Closing an energy window from both sides: 10 electrons in 8 orbitals of malonaldehyde enol with its C4–O5 bond stretched to 1.80 Å

Malonaldehyde enol (C₃H₄O₂, SMILES O=C/C=C\O, with its heavy atoms numbered from the left), with its C4–O5 bond stretched from 1.33 to 1.80 Å. Bond lengths in Å: C3–C4 1.34; C4–H8 1.08. We keep 10 electrons in 8 localized RHF/6-31G orbitals, and freeze the other 28. Filled in the mean field: 1 = sp(O5), 2 = σ(C4–H8), 3 = σ(C4–O5), 4 = p(O5), 5 = π(C3–C4). Empty: 6 = π*(C3–C4), 7 = σ*(C4–O5), 8 = σ*(C4–H8).

H = Σ h_pq E_pq + ½ Σ (pq|rs)(E_pq E_rs − δ_qr E_ps), where E_pq = a_p†a_q + b_p†b_q, and a and b annihilate up and down electrons. Our bounds are for this finite model, defined by these rounded integrals, with h_pq = h_qp, (pq|rs) = (qp|rs) = (rs|pq) and all others zero. Repulsion integrals under 15 were replaced by their mean field. All energies are in millihartree.
h11 = −5028, h22 = −3850, h33 = −4695, h44 = −4614, h55 = −3038, h66 = −2997, h77 = −4145, h88 = −2874, h12 = −30, h13 = −282, h17 = 157, h23 = −101, h27 = −161, h28 = −410, h37 = 419, h38 = 29, h45 = −35, h46 = −166, h56 = 549, h78 = −165
(11|11) = 890, (11|22) = 244, (11|33) = 553, (11|44) = 720, (11|55) = 205, (11|66) = 229, (11|77) = 489, (11|88) = 236, (22|22) = 705, (22|33) = 346, (22|44) = 243, (22|55) = 360, (22|66) = 414, (22|77) = 425, (22|88) = 650, (33|33) = 621, (33|44) = 562, (33|55) = 297, (33|66) = 335, (33|77) = 573, (33|88) = 337, (44|44) = 760, (44|55) = 218, (44|66) = 242, (44|77) = 490, (44|88) = 237, (55|55) = 442, (55|66) = 455, (55|77) = 351, (55|88) = 347, (66|66) = 496, (66|77) = 401, (66|88) = 396, (77|77) = 600, (77|88) = 412, (88|88) = 653
(13|13) = 51, (14|14) = 109, (17|17) = 44, (25|25) = 19, (26|26) = 32, (27|27) = 28, (28|28) = 159, (34|34) = 34, (37|37) = 183, (47|47) = 19, (56|56) = 136, (67|67) = 20, (68|68) = 20, (78|78) = 24
(11|17) = 15, (11|27) = 25, (11|28) = 27, (11|37) = −198, (11|38) = −17, (11|46) = 61, (11|56) = −45, (11|78) = 27, (22|13) = 16, (22|17) = −24, (22|28) = 18, (22|37) = 107, (22|38) = 32, (22|46) = −15, (22|56) = −117, (33|13) = 47, (33|17) = −41, (33|23) = 25, (33|27) = 32, (33|28) = 69, (33|37) = −76, (33|46) = 26, (33|56) = −80, (33|78) = 19, (44|13) = 22, (44|27) = 24, (44|28) = 31, (44|37) = −185, (44|38) = −20, (44|46) = 64, (44|56) = −45, (44|78) = 24, (55|17) = −20, (55|28) = 69, (55|37) = 80, (55|46) = −22, (55|78) = −20, (66|17) = −24, (66|28) = 91, (66|37) = 95, (66|46) = −22, (66|78) = −16, (77|13) = 29, (77|17) = −37, (77|23) = 22, (77|27) = 23, (77|28) = 102, (77|56) = −101, (88|17) = −24, (88|28) = −18, (88|37) = 103, (88|38) = 30, (88|56) = −107
(13|17) = −45, (14|34) = 25, (23|27) = 18, (23|28) = 19, (25|26) = −24, (25|68) = −17, (26|58) = −16, (26|68) = 23, (27|78) = 21, (28|37) = 41, (28|56) = −39, (34|47) = −22, (37|46) = −33, (37|56) = −35, (37|78) = −15

We want a narrow window on the energy E of the lowest singlet. Is the lower bound or the trial state more at fault? The variational 2-RDM (two-electron reduced density matrix) lower bound, or bootstrap, is a semidefinite program. Its unknowns are the one- and two-body moments (expectation values), and it minimizes ⟨H⟩ under conditions that the true state meets. The moments that it finds, the minimizer, need not be those of any state. They can be taken real, and averaged over spin rotations and the changes of orbitals' signs that leave H unchanged. We start with the sum rules ⟨N⟩ = 10, ⟨E_pq N⟩ = 10⟨E_pq⟩ and ⟨S²⟩ = 0, and with ⟨O†O⟩ ≥ 0 for every O that removes two electrons (the P condition), adds two (Q) or moves one (G). At each step we try further conditions, going on to larger ones, up to a limit, if none gains much. We shortlist them by their results, and from that list keep the cheapest that gains at least nine tenths as much as the best. We then try some larger trial states, and take the smallest that would gain more than that condition did. As if full CI were out of reach, we allow at most 999 coefficients.

For orbital 1, say, α1 = a1†a1, β1 = b1†b1, α1′ = 1 − α1, n1 = E11, m1 = 2 − n1, S1 is its spin, and z1, s1 and d1 project on zero, single and double occupation. A configuration lists the number of electrons in each orbital. The upper bound comes from a cheap configuration-interaction (CI) trial state, here CI in the configurations 22222000, 22022020, 22220200, 20222002, 22121110, 21122011, 22112110, 21221101 and 02222020, at −24542.856. Its main configurations, with their weights rounded down, are 22222000 93.5%, 22220200 2.9%, 22022020 2.2%, 20222002 0.64%, 21221101 0.17%, 22112110 0.15%. We start from the minimizer's likeliest configuration, and add others, now and later, in order of their gains in perturbation theory. Numbers are computed in floating point unless they are called proved. Proved bounds are rounded outwards. Unproved energies and gains can be off by 1 in their last digit, as we round them so that they add up. Working uses the printed numbers, an expectation value given without working uses the unrounded moments, and a 0 may be a small number rounded.

Step 1. P, Q and G give −24557.898, which leaves a gap of 15.042. We show a few of the moments, rounded, in units of 10⁻⁴. We mostly pick ones that differ a lot from the trial state's, or that a test below depends on.
moment | meaning | trial state | minimizer
m3 | holes in σ(C4–O5) | 480 | 732
n7 | electrons in σ*(C4–O5) | 487 | 793
z2 | σ(C4–H8) empty | 65 | 116
m2n6 | holes in σ(C4–H8) times electrons in π*(C3–C4) | 17 | 182
m2n8 | holes in σ(C4–H8) times electrons in σ*(C4–H8) | 287 | 453
E73² | a pair from σ(C4–O5) to σ*(C4–O5) | −2881 | −3375
E52E86 | electrons from σ(C4–H8) to π(C3–C4) and from π*(C3–C4) to σ*(C4–H8) | 219 | 362
Against the trial state, the minimizer changes the terms of H that move no electrons by +33.55. Among the others, it saves most on moving a pair from σ(C4–O5) to σ*(C4–O5) (−9.05), then a pair from π(C3–C4) to π*(C3–C4) (−5.60), then a pair from σ(C4–H8) to σ*(C4–H8) (−5.60).
With K = n6 + n7 + n8 electrons excited, ⟨K(K − 1)⟩/⟨K⟩ would be 1 for double excitations alone. It is 1.00 in the trial state and 1.55 in the minimizer, whose excitations come in larger bunches.

Erdahl's T1 condition is ⟨O†O + OO†⟩ ≥ 0 for any sum O of products of three annihilators. The three-body terms cancel. T2 is like T1, but for products of a creator followed by two annihilators. The negative eigenvalues of the whole T1 matrix, over spin orbitals, add up to −1307 in those units, with most weight on products of the orbitals 268 (11%), 278 (10%), 356 (8%) and 568 (5%). Those of T2 add up to −7386, led by 5†28 (4%), 3†28 (3%), 2†28 (3%) and 2†56 (3%).

To find the numbered tests, we scan thousands of simple inequalities at the minimizer, and pick a few that it breaks, favouring short ones with a large estimated gain.

(1) This tests the amplitude for moving two electrons from σ(C4–H8) and π*(C3–C4) to π(C3–C4) and σ*(C4–H8) with the T2 operators u = b2†a2b5, v = a8†a2a6 and w = b8†a2b6, writing (u,v) for ⟨u†v + vu†⟩.
(u,u) = ⟨α2β2′β5 + α2′β2β5′⟩ = ⟨β2′ − α2′β2′ + α2′β5′ − β2′β5′⟩ = 121 − 116 + 41 − 37 = 9
(v,v) = ⟨α2α6α8′ + α2′α6′α8⟩ = ⟨α6 − α2′α6 + α2′α8 − α6α8⟩ = 433 − 42 + 116 − 30 = 477
(w,w) = ⟨α2β6β8′ + α2′β6′β8⟩ = ⟨β6 − α2′β6 + α2′β8 − β6β8⟩ = 433 − 49 + 111 − 30 = 465
(u,v) = ⟨a8†b5†b2a6⟩ = 88
(u,w) = ⟨b5†b8†b6b2⟩ = 92
(v,w) = ⟨a6†b8†b6a8⟩ = 11
For O = 6u − v − w, (O,O) = 36(9) + 477 + 465 − 12(88) − 12(92) + 2(11) = −872, which is impossible. The trial state gives 275. Mixing in 872/1147 ≈ 76% of the trial state would repair it, so alone it can close at most that much of the gap.

(2) X = β6 + β8 − α2′ takes integer values, so X(X − 1) ≥ 0.
⟨½X(X − 1)⟩ = ⟨α2′ − α2′β6 − α2′β8 + β6β8⟩ = 121 − 49 − 111 + 30 = −9, which is impossible. The trial state gives 5.3.

Braces limit O to some orbitals. Three sets in braces give the orbitals for each of O's three factors. Doublet or quartet limits O to that spin. We can ask that a few orbitals have a positive reduced density matrix, with only the electron numbers and spins that the other orbitals can complete. Its higher moments are new unknowns, shared with any other condition on those orbitals.
A condition's cost is its number of Lagrange multipliers: one for an equation or inequality, and r(r + 1)/2 for each spin block with r rows, which makes 6304 for P, Q and G. Its least eigenvalue is that of its matrix at the current minimizer, in the moments' units, with a row for each distinct product of operators. Its gain is the rise in the bound when we add it and solve again. A density matrix has a row for each allowed state. Higher moments are chosen to make the least eigenvalue as large as possible, even where kept conditions share them.
To search for good orbitals for a type of condition, we estimate the gains of many choices, solve with up to three of the most promising, and list the best. Other candidates may just take the orbitals of a numbered test. In all we solve with 10 conditions, and list 7.
condition | cost | least eigenvalue | gain
(1) alone | 1 | – | 0.663
T2 on {2,8}†{2}{5,6} | 46 | −36 | 0.831
density matrix of {2,5,6} | 105 | −2.2 | 0.613
density matrix of {2,6,8} | 105 | −1.1 | 0.520
(2) for every choice of orbitals | 168 | – | 0.064
T1 on {2,5,6,8} | 220 | −32 | 1.801
quartet T2 on {2,5,6,8} | 300 | −34 | 1.823
We keep T1 on {2,5,6,8}, and the gap falls to 13.241.

We can also lower the upper bound. The trial state has 13 coefficients, one for each spin-adapted configuration, and we try some with more.
trial state | coefficients | fall in energy
the same CI with 22020220 and 12122020 added | 15 | 2.935
the same CI with 22020220, 12122020, 20220202 and 22122010 added | 17 | 4.280
CI with no singly occupied orbital (DOCI) | 56 | −3.853
CI with at most two singly occupied orbitals | 476 | −0.168
We move to the same CI with 22020220 and 12122020 added, at −24545.791, and the gap falls to 10.306.

Step 2.
moment | meaning | trial state | minimizer
n7 | electrons in σ*(C4–O5) | 586 | 811
z2 | σ(C4–H8) empty | 64 | 103
m2n7 | holes in σ(C4–H8) times electrons in σ*(C4–O5) | 10 | 294
m5n6 | holes in π(C3–C4) times electrons in π*(C3–C4) | 1343 | 1500
E73 | an electron from σ(C4–O5) to σ*(C4–O5) | 0 | 304
⟨K(K − 1)⟩/⟨K⟩ is 1.54, against 1.05 in the trial state.

The negative eigenvalues of T1 add up to −1091, led by 278 (10%), 356 (9%), 268 (6%) and 567 (5%). Those of T2 add up to −6326, led by 3†28 (3%), 3†27 (3%), 7†37 (3%) and 7†38 (2%).

(3) X = n6 − m5, the electrons in π(C3–C4) and π*(C3–C4) less 2, takes integer values, so X² ≥ X.
⟨X⟩ = ⟨n6 − m5⟩ = 860 − 764 = 96
⟨X²⟩ = ⟨m5 + n6 + 2 z5 + 2 d6 − 2 m5n6⟩ = 764 + 860 + 2(352) + 2(377) − 2(1500) = 82
⟨½X(X − 1)⟩ = ½(82) − ½(96) = −7, which is impossible. The trial state gives 0.

(4) The spin of σ(C4–H8) can't pair fully with σ(C4–O5), π(C3–C4) and σ*(C4–H8) at once. They have spin j ≤ 3/2, and its product with a spin ½ is at least −(j + 1)/2. So S2·(S3 + S5 + S8) ≥ −(5/4) s2.
⟨(5/4) s2 + S2·S3 + S2·S5 + S2·S8⟩ = (5/4)(22) + (−16) + (−20) + (−8) = −16.5, which is impossible. The trial state gives 11.7. So alone it can close at most 16.5/28.2 ≈ 59% of the gap.

We solve with 18 conditions, and list 9. From a long list like this one we also drop some at random, but never the best of all.
condition | cost | least eigenvalue | gain
(3) alone | 1 | – | 0.026
(4) alone | 1 | – | 0.040
T1 on {2,3,7,8} | 220 | −39 | 0.652
quartet T2 on {2,5,6,8} | 300 | −9.2 | 0.300
quartet T2 on {2,3,7,8} | 300 | −32 | 0.441
T1 on {1,2,3,7,8} | 875 | −47 | 0.796
quartet T2 on {2,3,6,7,8} | 1275 | −33 | 0.656
density matrices of {2,3,7,8} and {2,5,6,8} | 1804 | −1.2 | 2.111
T2 on {2,3,7,8}†{2,3,7}{2,3,8} | 1896 | −41 | 0.505
We keep the density matrices of {2,3,7,8} and {2,5,6,8}, and the gap falls to 8.195.

trial state | coefficients | fall in energy
CI with a fixed number of electrons in each group of orbitals (2 in {1}, 2 in {2,8}, 2 in {3,7}, 2 in {4}, 2 in {5,6}) | 37 | −1.487
CISD (up to two electrons moved from 22222000) | 136 | 1.439
multireference CISD (up to two electrons moved from 22222000, 22220200 or 22022020) | 317 | 6.010
CISDTQ (up to four electrons moved from 22222000) | 901 | 6.398
We move to multireference CISD (up to two electrons moved from 22222000, 22220200 or 22022020), at −24551.801, and the gap falls to 2.185.

Step 3. The unit is now 10⁻⁵.
moment | meaning | trial state | minimizer
z5 | π(C3–C4) empty | 3464 | 3552
m2n7 | holes in σ(C4–H8) times electrons in σ*(C4–O5) | 345 | 978
S3·S5 | spin correlation of σ(C4–O5) and π(C3–C4) | 5 | 224
S6·S7 | spin correlation of π*(C3–C4) and σ*(C4–O5) | 10 | 230
E73E64 | electrons from σ(C4–O5) to σ*(C4–O5) and from p(O5) to π*(C3–C4) | 10819 | 12461
Against the trial state, the minimizer changes the terms of H that move no electrons by +5.97. Among the others, it saves most on moving two electrons from σ(C4–O5) and p(O5) to π*(C3–C4) and σ*(C4–O5) (−1.08), then an electron from σ(C4–O5) to σ*(C4–O5) (−0.93), then a pair from σ(C4–H8) to σ*(C4–H8) (−0.89).

The negative eigenvalues of T1 add up to −2932, led by 567 (13%), 356 (10%), 568 (10%) and 468 (8%). Those of T2 add up to −18997, led by 7†37 (3%), 5†56 (3%), 5†35 (3%) and 5†57 (3%).

(5) The spin of σ(C4–O5) can couple to π(C3–C4) only while that holds one electron, and S3·S5 is −¾ in a singlet and ¼ in a triplet. So S3·S5 ≤ ¼ s5.
⟨¼ s5 − S3·S5⟩ = ¼(431) − 224 ≈ −116, which is impossible. The trial state gives 90.

(6) X = α1′ + α2′ + α3′ − α7 takes integer values, so X(X − 1) ≥ 0.
⟨½X(X − 1)⟩ = ⟨α7 + α1′α2′ + α1′α3′ − α1′α7 + α2′α3′ − α2′α7 − α3′α7⟩ = 3866 + 29 + 0 − 216 + 102 − 248 − 3560 = −27, which is impossible. The trial state gives 17.9. So alone it can close at most 27/44.9 ≈ 60% of the gap.

We solve with 21 conditions, and list 9.
condition | cost | least eigenvalue | gain
(6) alone | 1 | – | 0.006
density matrix of {3,5} | 15 | −58 | 0.023
(5) for every choice of orbitals | 56 | – | 0.023
T1 on {1,2,3,7,8} | 875 | −9.0 | 0.002
density matrix of {1,2,3,7} | 902 | −0.83 | 0.069
T1 on {2,3,4,6,7,8} | 2695 | −67 | 0.146
quartet T2 on {2,4,5,6,7,8} | 4095 | −91 | 0.225
quartet T2 on {2,4,5,6,8}†{2,3,4,5,7,8}{1,3,4,5,6,7,8} | 9180 | −126 | 0.294
all of T1 | 15792 | −223 | 0.476
The last addition has cut the gain of T1 on {1,2,3,7,8} from 0.796 to 0.002. We keep all of T1, and the gap falls to 1.709.

trial state | coefficients | fall in energy
the same CI with 20112112, 20121112 and 20020222 added | 322 | 0.147
the same CI with 20112112, 20121112, 20020222, 10122022, 20212102, 20122012, 02212120 and 21020221 added | 327 | 0.281
CISDT (up to three electrons moved from 22222000) | 466 | −3.455
CISDTQ (up to four electrons moved from 22222000) | 901 | 0.388
The condition gained more, so the trial state stays.

Step 4.
moment | meaning | trial state | minimizer
z4 | p(O5) empty | 16 | 33
m2n7 | holes in σ(C4–H8) times electrons in σ*(C4–O5) | 345 | 820
S4·S6 | spin correlation of p(O5) and π*(C3–C4) | −348 | −463
E73 | an electron from σ(C4–O5) to σ*(C4–O5) | 3150 | 3194
E73E64 | electrons from σ(C4–O5) to σ*(C4–O5) and from p(O5) to π*(C3–C4) | 10819 | 12175

The whole T1 matrix has hardly any negative part. The negative eigenvalues of T2 add up to −5782, led by 6†56 (4%), 7†37 (4%), 5†56 (3%) and 3†37 (3%).

(7) This tests the amplitude for moving an electron from p(O5) to π(C3–C4) with the T2 operators u = b4†a4a6, v = b6†a4a6 and w = b5†a4a6.
(u,u) = ⟨α4β4′α6 + α4′β4α6′⟩ = ⟨α4′ − α4′β4′ − α4′α6 + β4′α6⟩ = 366 − 33 − 359 + 50 = 24
(v,v) = ⟨α4α6β6′ + α4′α6′β6⟩ = ⟨α6 − α4′α6 + α4′β6 − α6β6⟩ = 4093 − 359 + 50 − 3629 = 155
(w,w) = ⟨α4β5′α6 + α4′β5α6′⟩ = ⟨α4′ − α4′β5′ − α4′α6 + β5′α6⟩ = 366 − 36 − 359 + 3592 = 3563
(u,v) = ⟨b6†b4α4′ − b6†b4α6⟩ = 38 − 16 = 22
(u,w) = ⟨b5†b4α4′ − b5†b4α6⟩ = −1 − 314 = −315
(v,w) = ⟨b6†b5α4′ − b6†b5α6⟩ = −55 − (−187) = 132
For O = 10u − 2v + w, (O,O) = 100(24) + 4(155) + 3563 − 40(22) + 20(−315) − 4(132) = −1125, which is impossible. The trial state gives 625. So alone it can close at most 1125/1750 ≈ 64% of the gap.

We solve with 9 conditions, and list 7.
condition | cost | least eigenvalue | gain
(7) alone | 1 | – | 0.006
T2 on {4,5,6} | 423 | −11 | 0.007
density matrix of {4,5,6,8} | 902 | −0.37 | 0.090
quartet T2 on {2,4,5,6,7,8} | 4095 | −28 | 0.072
quartet T2 on {2,4,5,6,8}†{2,3,4,5,7,8}{1,3,4,5,6,7,8} | 9180 | −38 | 0.113
quartet T2 on {1,3,4,5,6,7,8}†{2,3,4,5,6,7}{1,3,4,5,6,7,8} | 17955 | −41 | 0.132
quartet T2 | 25200 | −47 | 0.186
We keep quartet T2, and the gap falls to 1.523.

trial state | coefficients | fall in energy
the same CI with 20112112, 20121112 and 20020222 added | 322 | 0.147
the same CI with 20112112, 20121112, 20020222, 10122022, 20212102, 20122012, 02212120 and 21020221 added | 327 | 0.281
CISDTQ (up to four electrons moved from 22222000) | 901 | 0.388
We move to the same CI with 20112112, 20121112, 20020222, 10122022, 20212102, 20122012, 02212120 and 21020221 added, at −24552.082, and the gap falls to 1.242.

We stop here, as the conditions' gains have become small next to their total so far.

T2′ extends T2 by letting each of its two squares add its own single annihilators, on any of the same orbitals, to O.
These four additions cost 43016. Leaving out each addition in turn would lose 0.000, 0.134, 0.181 and 0.186. So T1 on {2,5,6,8} could now be dropped. For comparison, with the last trial state, P, Q and G would leave 1.824 with all of T1 at a cost of 15792, or 0.299 with all of T2′ at a cost of 164856.

For the conditions that we kept, the Lagrange multipliers write H as a constant plus terms with nonnegative expectation values (a sum-of-squares certificate, too long to print). Rounding them and the trial state, checking in exact arithmetic and rounding the result outwards proves −24553.325 ≤ E ≤ −24552.082.
Evaluating the certificate in the trial state shows where the remaining gap is, rounded so as to add up: 0.010 in P, 0.136 in Q, 0.648 in G, 0.121 in the density matrices of {2,3,7,8} and {2,5,6,8}, 0.138 in all of T1 and 0.189 in quartet T2. The other condition has under 0.001. Full CI, which is affordable here, gives −24552.270, so 0.188 of the gap is the trial state's own error.